Consistent marginals for a spin-½ chain with XX, XZ, ZZ and X terms

Each site n ∈ ℤ has a spin ½, with Pauli matrices Xₙ, Yₙ, Zₙ, and

H = Σₙ [XₙXₙ₊₁ − XₙZₙ₊₁ + 2 ZₙZₙ₊₁ − 0.5 Xₙ].

Bound the ground-state energy per site, e, by requiring a cluster's density matrix to look translation invariant.

Gaps and percentages come from the printed, rounded numbers, unless stated otherwise.

On sites 1, 2, 3, sharing each term equally among its copies gives

K = (1/2) (X₁X₂ + X₂X₃) − (1/2) (X₁Z₂ + X₂Z₃) + Z₁Z₂ + Z₂Z₃ − (1/6) (X₁ + X₂ + X₃),

whose translates add up to H. The lowest of the 8 levels of K is −2.5474. So e ≥ −2.548 (bounds are verified and rounded outwards). Averaged over translations, the true state has the same reduced density matrix (marginal) on sites 1, 2 and on 2, 3, and minimizing ⟨K⟩ under that condition raises the bound to −2.369. To see what matters, each row below requires one more operator to have the same mean on all its copies in the cluster. Each was picked for its gain and simplicity, from up to 13 tried at that step.

operator | copies' means in the previous optimal density matrix | e ≥ | part of the full gain so far | lost if only this row is dropped (from unrounded values)
Xₙ | 0.59, −0.29, 0.43 | −2.463 | 47% | 45%
ZₙZₙ₊₁ | −0.75, −0.90 | −2.439 | 61% | 43%
XₙXₙ₊₁ | −0.54, −0.34 | −2.400 | 83% | 38%
Zₙ | 0.49, −0.36, 0.49 | −2.369 | 100% | 17%

The multipliers of these conditions add terms that cancel between translates. Rounded, they give the certificate

K′ = 0.005 X₁X₂ + 0.995 X₂X₃ − 0.5 X₁Z₂ − 0.5 X₂Z₃ + 1.995 Z₁Z₂ + 0.005 Z₂Z₃ + 0.01 X₁ − 0.36 X₂ − 0.15 X₃ − 0.035 Z₁ − 0.04 Z₂ + 0.075 Z₃.

The lowest of the 8 levels of K′ is −2.3721. So e ≥ −2.373. The last row's −2.369 uses the multipliers before rounding, in a separate certificate.

Matrix-product states of bond dimension χ give e ≤ −2.2947 (χ = 2), −2.2957 (χ = 4) and −2.2958 (χ = 8 to 32). The best product state found has −2.2249, so the correlation energy is about 0.0709. The table's three lower bounds impose no condition, equal means for the terms of H, and equal marginals. The gap from the third to −2.2958 is given relative to the correlation energy.

cluster | states | no condition | terms of H | marginals | gap | time
1, 2 | 4 | −3.166 | −3.166 | −3.163 | 12× | 0.3 s
1, 2, 3 | 8 | −2.548 | −2.397 | −2.369 | 103% | 0.02 s
1…4 | 16 | −2.509 | −2.361 | −2.353 | 81% | 0.02 s
1…5 | 32 | −2.431 | −2.324 | −2.309 | 19% | 0.04 s
1…6 | 64 | −2.417 | −2.314 | −2.3043 | 12% | 0.2 s
1…7 | 128 | −2.386 | −2.307 | −2.2986 | 3.9% | 3 s

Hence −2.2986 ≤ e ≤ −2.2958. The lower bound comes from the marginals on sites 1…7, by a separate certificate that is not printed. On sites 1…7, operators outside H close 75% of the gap left at −2.307.

uncertified mean | optimum on 3 spins | on 7 | trial state
XₙXₙ₊₁ | −0.403 | −0.297 | −0.287
XₙZₙ₊₁ | 0.216 | 0.272 | 0.279
ZₙZₙ₊₁ | −0.852 | −0.847 | −0.848
Xₙ | 0.092 | 0.069 | 0.067
Zₙ | 0.035 | 0.028 | 0.027

The optimum has entropy 0.87 bits on sites 1, 2, 3 but 1.09 on 1, 2, a drop that no translation-invariant state can have. On 1…7 the drop is 0.33 bits.

With coefficient g on O = Xₙ, equal marginals within sites 1…6 and freshly optimized trial states with χ ≤ 16 give:

g | e ≥ | e ≤ | product state | gap | ⟨O⟩ at the optimum | in the trial state
−0.25 | −2.295 | −2.283 | −2.212 | 17% | 0.024 | 0.034
−0.5 | −2.3043 | −2.2958 | −2.2249 | 12% | 0.058 | 0.067
−0.75 | −2.3235 | −2.3168 | −2.2473 | 9.6% | 0.097 | 0.101
−1 | −2.3526 | −2.3460 | −2.2788 | 9.8% | 0.136 | 0.134
−1.5 | −2.442 | −2.429 | −2.370 | 22% | 0.214 | 0.201